The mixture A₅B₄ in a one-dimensional trap, with contact forces

Five bosons A of mass 1 and four bosons B of mass 3 move in ℝ, each with p²/2m + ½mx² (ħ = ω = 1). A pair at distance r has V = −0.25δ(r) for AA, V = −0.25δ(r) for AB and V = −0.25δ(r) for BB. E is the ground-state energy.

Bounds, including those on the pairs' levels, are rounded outwards (lower ones down, upper ones up). The gap and percentages come from the printed numbers.

The total mass is 5 + 12 = 17. Post's identity makes H − 1/2 a sum of pair terms ½wp² + ½kr² + V, with k = mm′/17 and w = (m + m′)²/(17mm′). For gδ(r) the lowest level is η√(wk), where 2Γ(¾ − η/2)/Γ(¼ − η/2) = −γ and γ = g/(w³k)^¼.
pair | number | k | w | √(wk) | γ | η | level ≥
AA | 10 | 1/17 | 4/17 | 0.1176 | −1.5026 | −1.0369 | −0.1220
AB | 20 | 3/17 | 16/51 | 0.2353 | −0.9202 | −0.2509 | −0.0591
BB | 6 | 9/17 | 4/17 | 0.3529 | −0.86753 | −0.1932 | −0.0682
So E ≥ 0.5 − 10 × 0.1220 − 20 × 0.0591 − 6 × 0.0682 = −2.3112.

The internal kinetic energy of A₅ and B₄ can be reshared, since any normalized mix of pᵢ − P/N, pⱼ − P′/N′ and two species' relative momentum is conjugate to r, with P and P′ their total momenta. A share s from N bosons of total mass M gives like pairs w = 4s/M, and n unlike pairs √w = Σ√(s(N − 1)²/Mn) + √((M + M′)²/17MM′n). A gives 0.41 (was 5/17) to AA and 0.59 (was 12/17) to AB; B gives 0.33 (was 5/17) to AB and 0.67 (was 12/17) to BB (20 ms to optimize).
pair | w, rounded down | √(wk) | γ | η | level ≥
AA | 0.41 × 4/5 ≥ 0.32800 | 0.1389 | −1.1712 | −0.5555 | −0.0772
AB | [√(0.59 × 4/25) + √(0.33 × 3/80) + √(17/1200)]² ≥ 0.28891 | 0.2258 | −0.978814 | −0.3177 | −0.0718
BB | 0.67 × 1/3 ≥ 0.22333 | 0.34385 | −0.90216 | −0.23091 | −0.0794
Now E ≥ 0.5 − 10 × 0.0772 − 20 × 0.0718 − 6 × 0.0794 = −2.1844.

From above take exp(−½Σar²), with a = 0.15 for AA, 0.36 for AB and 1 for BB. A pair has ⟨r²⟩ = (1/2)R and ⟨δ⟩ = 1/√(πR), where R is its resistance in a network of conductances a. Modes within A have stiffness 5 × 0.15 + 4 × 0.36 = 2.19 and within B have stiffness 5 × 0.36 + 4 × 1 = 5.8. Energies are rounded up.
pair | R | (1/4)a(1/m + 1/m′) | (1/4)kR | ⟨V⟩ | all such pairs
AA | 2/2.19 ≈ 0.9132 | 0.0750 | 0.0135 | −0.1475 | −0.5900
AB | (4/5)/2.19 + (3/4)/5.8 + 1/7.200 ≈ 0.6335 | 0.1200 | 0.0280 | −0.1772 | −0.5840
BB | 2/5.8 ≈ 0.34483 | 0.1667 | 0.0457 | −0.2401 | −0.1662
With the centre of mass, E ≤ −0.8402.

So −2.1844 ≤ E ≤ −0.8402. The gap 1.3442 is 21% of the trial state's Σ|⟨V⟩| = 6.46, and resharing closed 9% of Post's. Gaussians of the unrounded widths overshoot the reshared levels by totals of 0.3299 for AA, 0.7323 for AB and 0.2815 for BB, leaving 0.0005 for the trial state's extra kinetic energy and rounding.

Changing only AB gives:
V for AB | A's share to AB | Post | reshared | upper
0.25δ(r) | 0.36 | 2.968 | 3.596 | 4.754
−0.125δ(r) | 0.48 | −0.246 | 0.120 | 0.824
−0.5δ(r) | 0.73 | −8.786 | −8.330 | −4.958